Building a superpotential for a Molière-type screened nucleus, one function at a time

In the continuum in three dimensions, H = −½∇² + V(r) in atomic units, with V(r) = −50(0.35e^(−r) + 0.55e^(−4r) + 0.1e^(−20r))/r. Bound the lowest level E with ℓ = 2 by factorizing H. Errors are relative to the binding energy.

Bounds are rounded outwards (lower ones down, upper ones up). Errors come from the printed numbers, unless stated otherwise.

For ℓ = 2 and any φ(r), let A = d/dr − 3/r + φ. On reduced radial functions H = ½A†A + L, where L = V + ½(φ′ + 6φ/r − φ²), so E ≥ inf L (Barta), as A†A ≥ 0. If the solution of Au = 0 has a finite norm and energy, it gives the upper bound ⟨L⟩. Maximizing inf L is a convex problem. Of 27 candidate terms, each step adds the one that does best and can be rounded and proved in interval arithmetic, with near ties going to the shorter formula. A few of the others, picked by rank, are compared with it, using unrounded and uncertified optima. The tables give each step's bounds, L at a few radii, and the time to round and prove the lower bound. Errors are measured from the middle of the node count's interval.

1. Alone, 1/(1 + r) leaves an error of 8.8%. Using e^(−r) instead would make it 1.1 times as large, and using 1/√r instead would make it 5.3 times as large. With φ = 16.7/(1 + r), L = 50.1/(r(1 + r)) − 147.795/(1 + r)² − 17.5e^(−r)/r − 27.5e^(−4r)/r − 5e^(−20r)/r ≥ −29.9, tightest at r ≈ 0.31. Here u = r³ (1 + r)^(−16.7).
2. Adding r e^(−25r²) removes 66% of the error. That gain would be 78% as large with r e^(−5r), 73% with 1/√r and 19% with a constant. With φ = 16.67/(1 + r) − 8r e^(−25r²), L = 50.01/(r(1 + r)) − 147.27945/(1 + r)² − 17.5e^(−r)/r − 27.5e^(−4r)/r − 5e^(−20r)/r − 28e^(−25r²) + 133.36r e^(−25r²)/(1 + r) − 32r²e^(−50r²) + 200r²e^(−25r²) ≥ −28.3, tightest at r ≈ 0.39. Here u = r³ (1 + r)^(−16.67) exp(−0.16e^(−25r²)).
3. Adding 1/r removes 54% of the error. That gain would be 98% as large with 1/√r, 92% with r/(0.04 + r²) and 73% with a constant. With φ = 16.3/(1 + r) − 4.3r e^(−25r²) + 0.004/r, L = 0.009992/r² + 48.8348/(r(1 + r)) − 140.995/(1 + r)² − 17.5e^(−r)/r − 27.5e^(−4r)/r − 5e^(−20r)/r − 15.0328e^(−25r²) + 70.09r e^(−25r²)/(1 + r) − 9.245r²e^(−50r²) + 107.5r²e^(−25r²) ≥ −27.85, tightest at r ≈ 0.16 and 0.32.
4. Adding e^(−r) removes 97% of the error. That gain would be 95% as large with r/√(0.0025 + r²). With φ = 31.5/(1 + r) − 0.68r e^(−25r²) + 0.0308/r − 15.932e^(−r), φ′ = −31.5/(1 + r)² + (34r² − 0.68)e^(−25r²) − 0.0308/r² + 15.932e^(−r) and L ≥ −27.484, tightest at r ≈ 0.19 and 0.37.
5. Adding e^(−20r) removes 48% of the error. That gain would be 32% as large with r/√(0.25 + r²). With φ = 31.4/(1 + r) − 0.4r e^(−25r²) + 0.013/r − 15.764e^(−r) + 0.704e^(−20r), φ′ = −31.4/(1 + r)² + (20r² − 0.4)e^(−25r²) − 0.013/r² + 15.764e^(−r) − 14.08e^(−20r) and L ≥ −27.4779, tightest at r ≈ 0.11, 0.18, 0.33 and 0.76.

A validated node count gives −27.4712621 < E < −27.4712620.
step | lower | error | upper | error | L(0.08) | L(0.17) | L(0.26) | L(0.4) | L(0.7) | time
1 | −29.9 | 8.8% | −27.34 | 0.48% | −11.0 | −25.9 | −29.6 | −29.2 | −23.8 | 40 ms
2 | −28.3 | 3.0% | −27.459 | 0.045% | −26.11 | −27.54 | −27.17 | −28.28 | −23.74 | 0.1 s
3 | −27.85 | 1.4% | −27.438 | 0.12% | −26.11 | −27.82 | −27.77 | −27.47 | −22.53 | 0.1 s
4 | −27.484 | 0.046% | −27.471246 | 0.000058% | −27.477 | −27.479 | −27.475 | −27.482 | −27.473 | 0.2 s
5 | −27.4779 | 0.024% | −27.4712538 | 0.000030% | −27.4339 | −27.4778 | −27.4756 | −27.4726 | −27.4737 | 0.3 s

Refitting without one term multiplies the final unrounded error by 120 (1/(1 + r)), 4.3 (r e^(−25r²)), 1.8 (1/r), 55 (e^(−r)) and 1.9 (e^(−20r)). At step 5 the dual optimum (uncertified), the lowest-energy distribution that these terms can't rule out, puts probabilities 0.0866, 0.2989, 0.5770 and 0.0375 at r ≈ 0.1006, 0.1895, 0.3266 and 0.7642. Its ⟨r⟩ ≈ 0.282 and ⟨V⟩ ≈ −109 compare with the true 0.281 and −109.